An electron around a charged core in a spherical shell with a Robin wall: local-energy bounds

In effective atomic units, H = −½∇² + 1/r acts in the 3D continuum region 1 < r < 4, with ∂ψ/∂r = ψ at r = 1 and ψ = 0 at r = 4. Bound E, the lowest level with ℓ = 0, from both sides. Levels are counted within that sector.

Bounds, including intermediate ones, are rounded outwards (lower ones down, upper ones up). Gaps and shortfalls come from the printed numbers.

Since 1/r ≥ 0.25, and the lowest level without it is at least 0.4099, E ≥ 0.6599.

Put r = 1 + 3x and write the radial function as f(x)/r. On 0 < x < 1,
  Hf = [−(1 + 3x)f″ + 18f]/(18 + 54x).
The boundary conditions are f′(0) = 6f(0) and f(1) = 0. If f > 0 inside, E lies between the extremes of the local energy e = Hf/f (Barta). For e to stay finite, f needs f″(1) = 0.

For f = a₀ + a₁x + a₂x² + a₃x³ that means 6a₀ − a₁ = 0, a₀ + a₁ + a₂ + a₃ = 0 and a₂ + 3a₃ = 0, so f = 2 + 12x − 21x² + 7x³ = (1 − x)(2 + 14x − 7x²). Then e = (13 + 63x − 21x²)/(6 + 60x + 105x² − 63x³), which is least at x = 1 and greatest at x = 0, so 55/108 ≤ E ≤ 13/6.

Degree 4 allows:
  f = (1 − x)(1 + 7x + 7x² − 7x³) = 1 + 6x − 14x³ + 7x⁴,
  f′ = 6 − 42x² + 28x³,
  f″ = −84x + 84x²,
  (18 + 54x)·Hf = 18 + 192x + 168x² − 504x³ + 126x⁴,
  e = (3 + 35x + 63x² − 21x³)/(3 + 30x + 84x² + 42x³ − 63x⁴).
Expand both polynomials in x^j(1 − x)^(4 − j):
j | numerator | denominator | ratio
0 | 3 | 3 | 1.000
1 | 47 | 42 | 1.119
2 | 186 | 192 | 0.969
3 | 222 | 312 | 0.712
4 | 80 | 96 | 0.833
The denominators are positive, so f has no other zero and e is a weighted mean of the ratios. Rows 3 and 1, rounded outwards, prove 0.711 ≤ E ≤ 1.120. Subdivision sharpens that to 0.791 ≤ E ≤ 1.042, with e least near x = 0.77.

Degree 7 does better:
  f = (1 − x)(3 + 21x + 24x² + 5x³ − 33x⁴ + 6x⁵ + 3x⁶) = 3 + 18x + 3x² − 19x³ − 38x⁴ + 39x⁵ − 3x⁶ − 3x⁷,
  f′ = 18 + 6x − 57x² − 152x³ + 195x⁴ − 18x⁵ − 21x⁶,
  f″ = 6 − 114x − 456x² + 780x³ − 90x⁴ − 126x⁵,
  (18 + 54x)·Hf = 48 + 420x + 852x² + 246x³ − 2934x⁴ + 1098x⁵ + 324x⁶ − 54x⁷,
  e = (8 + 78x + 220x² + 261x³ − 228x⁴ − 45x⁵ + 9x⁶)/(9 + 90x + 261x² + 231x³ − 54x⁴ − 279x⁵ + 63x⁶ + 27x⁷).
Expand both polynomials in x^j(1 − x)^(7 − j):
j | numerator | denominator | ratio
0 | 8 | 9 | 0.8889
1 | 134 | 153 | 0.8758
2 | 856 | 990 | 0.8646
3 | 2811 | 3201 | 0.8782
4 | 4856 | 5595 | 0.8679
5 | 4375 | 5094 | 0.8589
6 | 1903 | 2175 | 0.8749
7 | 303 | 348 | 0.8707
Rows 5 and 0, rounded outwards, prove 0.8588 ≤ E ≤ 0.8889. Subdivision sharpens that to 0.8674 ≤ E ≤ 0.8889, with e least near x = 0.60.

The next level in the sector is Δ ≈ 1.34 higher. Polynomials fitted to flatten e about a numerical solution's energy, checked exactly, give:
degree | lower | upper | gap/Δ | seconds
5 | 0.80 | 0.95 | 0.11 | 0.006
7 | 0.8684 | 0.8707 | 0.0017 | 0.009
9 | 0.86940 | 0.86969 | 2.2e-4 | 0.01
11 | 0.869534 | 0.869565 | 2.3e-5 | 0.02
14 | 0.8695488 | 0.8695501 | 9.7e-7 | 0.03

At E ≈ 0.8695 the eigenfunction's series begins 1 + 6x + 1.17x² − 6.65x³ − 13.3x⁴ + 20.3x⁵, and f/3 begins 1 + 6x + x² − 6.33x³ − 12.7x⁴ + 13x⁵. The printed f of degree 7 has ⟨r⟩ ≈ 2.405, against 2.406 for the eigenfunction (both uncertified). Its bounds are 0.016 Δ apart, while its mean energy is only 2.5e-6 Δ above E (from unrounded values). The comparison bound falls short of the best upper bound by 0.16 Δ (potential's minimum).

Local-energy bounds on the same level as the outer wall moves:
outer wall's r | lower | upper
3.1 | 1.3227 | 1.3228
3.7 | 0.9831 | 0.9832
4 | 0.8695 | 0.8696
4.9 | 0.6416 | 0.6417